Testing six moments of two qubits

X, Y, Z are Pauli matrices. Does any state have these means?
  (a) ⟨X₁⟩ = 1, ⟨Z₁⟩ = 0, ⟨Z₂⟩ = −0.4, ⟨X₁X₂⟩ = 0.8, ⟨X₁Z₂⟩ = −0.6, ⟨Z₁X₂⟩ = −0.1
  (b) ⟨X₁⟩ = −1, ⟨Z₁⟩ = 0.2, ⟨Z₂⟩ = 0.4, ⟨X₁X₂⟩ = −0.6, ⟨X₁Z₂⟩ = −0.5, ⟨Z₁X₂⟩ = 0.4
  (c) ⟨X₁⟩ = 0, ⟨Z₁⟩ = −0.1, ⟨Z₂⟩ = 0, ⟨X₁X₂⟩ = 0.9, ⟨X₁Z₂⟩ = 0.6, ⟨Z₁X₂⟩ = 0.5
  (d) ⟨X₁⟩ = 0.6, ⟨Z₁⟩ = −0.8, ⟨Z₂⟩ = 0, ⟨X₁X₂⟩ = 0.6, ⟨X₁Z₂⟩ = −0.2, ⟨Z₁X₂⟩ = −0.8

(a) For A = x₁ + x₂·X₁ + x₃·iY₁ + x₄·Z₁X₂ + x₅·Z₂ with real x, every state has ⟨A†A⟩ = xᵀMx ≥ 0. Here Mᵢⱼ is the real part of ⟨Oᵢ†Oⱼ⟩, for the operators O in A:
  M₁₁ = 1; M₁₂ = ⟨X₁⟩; M₁₃ = 0; M₁₄ = ⟨Z₁X₂⟩; M₁₅ = ⟨Z₂⟩
  M₂₂ = 1; M₂₃ = −⟨Z₁⟩; M₂₄ = 0; M₂₅ = ⟨X₁Z₂⟩
  M₃₃ = 1; M₃₄ = ⟨X₁X₂⟩; M₃₅ = 0
  M₄₄ = 1; M₄₅ = 0
  M₅₅ = 1
With the given numbers, M = [[1, 1, 0, −0.1, −0.4], [1, 1, 0, 0, −0.6], [0, 0, 1, 0.8, 0], [−0.1, 0, 0.8, 1, 0], [−0.4, −0.6, 0, 0, 1]]. No principal 2 × 2 minor is negative. Completing squares,
  10xᵀMx = (2/5)(5x₃ + 4x₄)² + (1/90)(−5x₁ + 18x₄)² + (2/5)(5x₁ + 5x₂ − 3x₅)² + (1/40)(5x₁ + 16x₅)² − (65/72)x₁².

The squared forms are independent, so a negative coefficient makes xᵀMx negative for some x, and no state has these means. For example, A = 3 − 4X₁ − iY₁ + Z₁X₂ − Z₂ demands 28 − 24⟨X₁⟩ + 6⟨Z₁X₂⟩ − 6⟨Z₂⟩ − 8⟨Z₁⟩ + 8⟨X₁Z₂⟩ − 2⟨X₁X₂⟩ ≥ 0, but 28 − 24 + 6·(−0.1) − 6·(−0.4) + 8·(−0.6) − 2·0.8 = −0.6.

(b) With the given numbers, M = [[1, −1, 0, 0.4, 0.4], [−1, 1, −0.2, 0, −0.5], [0, −0.2, 1, −0.6, 0], [0.4, 0, −0.6, 1, 0], [0.4, −0.5, 0, 0, 1]]. Completing squares,
  10xᵀMx = (2/5)(−x₂ + 5x₃ − 3x₄)² + (1/10)(4x₁ − 5x₂ + 10x₅)² + (1/40)(10x₁ − 3x₂ + 16x₄)² + (1/440)(−58x₁ + 55x₂)² − (96/55)x₁².

No state has these means: A = 2 + 2X₁ − Z₁X₂ demands 9 + 8⟨X₁⟩ − 4⟨Z₁X₂⟩ ≥ 0, but 9 + 8·(−1) − 4·0.4 = −0.6.

(c) With the given numbers, M = [[1, 0, 0, 0.5, 0], [0, 1, 0.1, 0, 0.6], [0, 0.1, 1, 0.9, 0], [0.5, 0, 0.9, 1, 0], [0, 0.6, 0, 0, 1]]. Completing squares,
  10xᵀMx = (5/2)(2x₁ + x₄)² + (3/10)(6x₃ + 5x₄)² + (2/5)(3x₂ + 5x₅)² + (1/160)(32x₂ + 5x₃)² − (153/160)x₃².

No state has these means: A = 1 + 2iY₁ − 2Z₁X₂ demands 9 − 4⟨Z₁X₂⟩ − 8⟨X₁X₂⟩ ≥ 0, but 9 − 4·0.5 − 8·0.9 = −0.2.

(d) With the given numbers, M = [[1, 0.6, 0, −0.8, 0], [0.6, 1, 0.8, 0, −0.2], [0, 0.8, 1, 0.6, 0], [−0.8, 0, 0.6, 1, 0], [0, −0.2, 0, 0, 1]]. Completing squares,
  5xᵀMx = (1/5)(−x₂ + 5x₅)² + (1/5)(5x₁ + 3x₂ − 4x₄)² + (1/5)(4x₂ + 5x₃ + 3x₄)² − (1/5)x₂².

No state has these means: A = 2 − 4X₁ + 3iY₁ − Z₂ demands 30 − 16⟨X₁⟩ − 4⟨Z₂⟩ + 24⟨Z₁⟩ + 8⟨X₁Z₂⟩ ≥ 0, but 30 − 16·0.6 + 24·(−0.8) + 8·(−0.2) = −0.4.